Umbrella motion of 3-chloroaniline

Let x measure the pyramidal distortion at N in 3-chloroaniline (SMILES Nc1cccc(Cl)c1), as mass-weighted distance from planarity along a relaxed path, in units of 0.61 √u Å. In cm⁻¹, on the whole line,

H = −45.3 d²/dx² + V, V = −1209.8x² + 817x⁴.

V was fitted to MP2/def2-TZVP energies for |x| ≤ 1.0 (rms error 3 cm⁻¹); the rounded numbers define H. Bound the lowest even and odd levels, E₀ and E₁, and their difference δ. All claims are about this model, not about experiment.

Bounds, including derived ones and any figure marked "at most", are rounded outwards (lower ones down, upper ones up). Widths, ratios and the percentage come from the printed numbers.

V has minima of −447.9 at x = ±0.860, with harmonic quantum 662.1. A tangent to V as a function of x² is an oscillator that lies under it:

V ≈ −463.2 + 20.602x² + 817(x² − 0.753)².

Dropping the last term gives E₀ ≥ −433, from −463.2 + √(45.3·20.602). That falls short of the best upper bound below by 94% of the zero-point energy, 263.4. The tangent at x² = 0.83 gives E₁ ≥ −319, from −562.8 + 3√(45.3·146.42).

Bazley and Fox keep part of what was dropped: R² ≥ RPR for any projector P. For that take

V = −4321.93 + 2548.4x² + 817(x² − 2.3)².

Its oscillator has states |n⟩ at −4321.93 + 339.768(2n + 1), and R = x² − 2.3 has ⟨n|R|n⟩ = 0.06666(2n + 1) − 2.3 and ⟨n + 2|R|n⟩ = 0.06666√((n + 1)(n + 2)). The rest of V is 817R². With P on the first N states of a given parity, only finitely many levels move. For N = 1, R|0⟩ = −2.233|0⟩ + 0.09428|2⟩, so the even block is

[92.9, −172.0; −172.0, −2615.8],

with lowest eigenvalue at least −2627; the first unmoved even level is −1264. The smaller of the two bounds E₀, and is still below the tangent bound. Upper ends in the table are Ritz values in the same N + 1 states.

N | E₀ | E₁ | δ | width/final δ | time
1 | [−2627, −61] | [−1957, 12] | [−1896, 2639] | 74 | 7 ms
2 | [−1297, −150] | [−664, −101] | [−514, 1196] | 28 | 8 ms
4 | [−186.6, −184.4] | [−126.0, −123.4] | [58.4, 63.2] | 0.079 | 10 ms
6 | [−184.4944, −184.4895] | [−123.610, −123.598] | [60.879, 60.897] | 0.00030 | 10 ms
8 | [−184.490071, −184.489999] | [−123.59953, −123.59941] | [60.89046, 60.89067] | 3.4×10⁻⁶ | 10 ms
10 | [−184.49000646, −184.49000563] | [−123.5994252, −123.5994227] | [60.890580, 60.890584] | 6.6×10⁻⁸ | 10 ms

The two brackets separate at N = 4. At N = 4 the lower bound on E₀ is off by at most 2.2 and the upper one by at most 0.091. The last row also gives E₂ in [249.48111, 249.48113] and E₃ in [575.18389, 575.18391]. Since E₀ < V(0) = 0, the ground state of 3-chloroaniline dips at planarity; the higher eigenvalues of the last row's matrices show that exactly 2 levels lie below the barrier. E₃ − E₂ is 5.3 times δ. The semiclassical estimate 662.1·exp(−0.805)/√(eπ) = 101, with the barrier integral at the harmonic level, is 1.66 times δ.

With the same V and other masses, and R chosen afresh for each:

change | kinetic coefficient | N | E₀ | δ | lower end/60.890580
D for H on N | 25.8 | 10 | [−228.910, −228.909] | [18.838, 18.839] | 0.309
T for H on N | 19 | 10 | [−253.055, −253.054] | [8.4012, 8.4013] | 0.138

Gaps and ratios use the printed bounds unless stated. Intermediate decimals and uncertified values are each rounded from full precision. The final bounds are the row N = 10, and the worked block is the row N = 1.